A Delsarte–Yudin test of the axes through a regular simplex with 18 vertices as a ground state of exp(−2r)/r on ℝP¹⁶

N = 18 undirected axes in ℝ¹⁷ act as classical particles. Two at an angle θ have the distance r = sin θ. The energy E sums exp(−2r)/r over all 153 pairs, and E₀ is its minimum. The candidate is the axes through the vectors in ℝ¹⁸ with 1 entry 17 and 17 entries −1, normalized, in the hyperplane of zero sum.

Bounds are rounded outwards (lower ones down, upper ones up).

Each has squared length 306. Moving j of the positive entries, in C(1, j) C(17, j) ways, lowers the dot product by 324j, so the inner product of the unit vectors is 1 − (18/17)j. For axes these inner products are squared.

Write exp(−2r)/r as f(t), with t = cos²θ. The zonal polynomials of ℝP¹⁶ are P₁ = (17t − 1)/16, P₂ = (133t² − 38t + 1)/96, P₃ = (805t³ − 483t² + 63t − 1)/384, … Decimals are calculated from unrounded values, and then rounded.
t | partners n | f | P₁ | P₂ | P₃
1/289 | 17 | 0.136040358 | −1/17 | 757/83521 | −0.0020514
So E/N = ½ Σ n f = 1.15634304. The candidate's structure factors S_k = 1 + Σ n P_k are S₁ = 0, S₂ = 5670/4913, S₃ = 0.96513, so it's a 1-design. Any configuration's S_k are sums of squares, and for h = Σ c_k P_k,
2E/N = 18c₀ − h(1) + Σ n (f − h) + Σ_(k≥1) c_k S_k.
A bound needs h ≤ f and c₁, c₂, … ≥ 0.

Equality needs h to touch f at the candidate's value of t, tangentially. That takes degree 1, which the design's strength covers. At t = 1/289, f = 0.136040358 and f′ = 0.204532694, so the tangent is h = 0.147363967 + 0.192501359 P₁. The slack f − h = (t − 1/289)² f⁽²⁾(ξ)/2 is nonnegative, like every derivative of f.

Hence E₀/N ≥ (18c₀ − h(1))/2 ≈ (18 × 0.147363967 − 0.339865326)/2. Both slack sums vanish exactly on the candidate, so it is a ground state, and 1.156343 ≤ E₀/N ≤ 1.156344. Newton's products have no negative coefficient on P₁, P₂, …, so the proof works for every f with nonnegative derivatives: the candidate is universally optimal in Cohn and Kumar's sense.